A one-dimensional cluster A₂BC with contact forces

The real line holds two bosons A of mass 5, one particle B of mass 2 and one particle C of mass 5. H = Σpᵢ²/2mᵢ + Σgᵢⱼδ(xᵢ − xⱼ) over six pairs (ħ = 1), where g(AA) = 0, g(AB) = 1, g(AC) = −1 and g(BC) = −4. Is A₂BC stable, and where is the bottom E of its spectrum?

Decimal bounds are rounded outwards (lower ones down, upper ones up). Percentages come from the printed bounds.

A pair of reduced mass μ has the cusp exp(−κ|x|), with κ = −μg: κ(AA) = 0 × 5/2 = 0, κ(AB) = −1 × 10/7 = −10/7, κ(AC) = 1 × 5/2 = 5/2 and κ(BC) = 4 × 10/7 = 40/7. So AC is bound at −½ × 5/2 × 1 = −5/4 and BC is bound at −½ × 40/7 × 4 = −80/7.

Hall–Post: the internal kinetic energy is the sum of the pairs' relative ones with weights (mᵢ + mⱼ)/17, and each weight divides that pair's energy. Dropping the AB repulsion leaves E ≥ −2 × (5/4)/(10/17) − (80/7)/(7/17) = −6273/196 ≥ −32.0052.

Barta: E is at least the least Hψ/ψ of any positive ψ. The product ψ of the six cusps cancels every δ, and decays in each gap at the rate a = Σκ of the pairs spanning it. With vᵢ = −∂ᵢ ln ψ/mᵢ, the six orderings up to reflection have
ordering | a | v | Hψ/ψ = −Σ½mv² | probability
AABC | 15/14, 15/7, 75/7 | −3/14, −3/14, −30/7, 15/7 | −45/392 − 45/392 − 900/49 − 1125/98 = −5895/196 | 19/181
AACB | 15/14, 15/7, 20/7 | −3/14, −3/14, −1/7, 10/7 | −45/392 − 45/392 − 5/98 − 100/49 = −65/28 | 285/724
ABAC | 15/14, 95/14, 75/7 | −3/14, −20/7, −11/14, 15/7 | −45/392 − 400/49 − 605/392 − 1125/98 = −4175/196 | 6/181
ABCA | 15/14, 95/14, 15/14 | −3/14, −20/7, 8/7, 3/14 | −45/392 − 400/49 − 160/49 − 45/392 = −2285/196 | 60/181
ACAB | 15/14, 95/14, 20/7 | −3/14, −8/7, 11/14, 10/7 | −45/392 − 160/49 − 605/392 − 100/49 = −195/28 | 45/362
BAAC | 20/7, 95/14, 75/7 | −10/7, −11/14, −11/14, 15/7 | −100/49 − 605/392 − 605/392 − 1125/98 = −465/28 | 9/724
The least value, in AABC, proves E ≥ −5895/196 ≥ −30.0766. The probabilities go as 1/Πa, and averaging gives E ≤ −24615/2534 ≤ −9.7138.

The v need not be a gradient. Squaring ∂ᵢ + mᵢvᵢ proves E ≥ −max Σ½mv² whenever the separation speeds of two neighbours, before and after their exchange, add up to at least −2g: 0 for AA, −2 for AB, 2 for AC and 8 for BC. The optimum rounds to this, with v reversed and negated in mirror images.
ordering | v | Σ½mv²
AABC | −0.09, −0.09, −2.78, 1.3 | 11.9939
AACB | −0.29, −0.29, −0.71, 3.21 | 11.98485
ABAC | −0.06, −1.64, −0.95, 1.68 | 12.01085
ABCA | −0.21, −2.98, 1.02, 0.39 | 11.9719
ACAB | −0.62, −1.28, 1.14, 1.91 | 11.9541
BAAC | −0.41, −0.83, −0.83, 1.83 | 11.98485
In ABCA, for instance, AB has −2.77 + 0.77 = −2 with BACA, BC has 4 + 4 = 8 with ACBA and CA has −0.63 + 2.63 = 2 with ABAC. Hence E ≥ −12.01085.

For an upper bound, let the rate in a gap depend freely on the two groups that it separates: a = 0.017 for A–ABC, 5.7 for B–A₂C, 5.8 for C–A₂B, 0.067 for A₂–BC and 5.7 for AB–AC.
ordering | probability, rounded to sum to 1 | v | Σ½mv² | contacts Σga
AABC | 0.1653 | −0.0034, −0.01, −2.8665, 1.16 | 11.58 | 0.067 − 23.2 = −23.133
AACB | 0.1681 | −0.0034, −0.01, −1.1266, 2.85 | 11.30 | −0.067 − 22.8 = −22.867
ABAC | 0.0019 | −0.0034, −2.8415, −0.02, 1.16 | 11.44 | 0.017 + 5.7 − 5.8 = −0.083
ABCA | 0.6627 | −0.0034, −2.8415, 1.1366, 0.0034 | 11.30 | 0.017 − 22.8 − 0.017 = −22.8
ACAB | 0.0020 | −0.0034, −1.1366, 0, 2.85 | 11.35 | −0.017 − 5.7 + 5.7 = −0.017
BAAC | under 0.0001 | −2.85, 0, −0.02, 1.16 | 11.49 | 5.7 − 5.8 = −0.1
The unrounded entries give E ≤ −11.4283, and sums of 3, 8 and 24 such functions, with identical particles told apart and then symmetrized, give −11.4318, −11.4435 and −11.5019 (1.6 s).

Against E ≤ −11.5019, relative gaps are 178% for Hall–Post, 161% for Barta and 4.2% for the unrounded v, whose bound is −11.9828 (20 ms). Dropping the AB repulsion lowers that to −14.423.

The same bound on the fragments gives thresholds of at least −11.6704 for A + ABC, −80/7 for A₂ + BC, at least −2.6795 for B + A₂C, −5/4 for AB + AC and 0 for C + A₂B. The upper bound is not below the value for A + ABC, so stability is left open.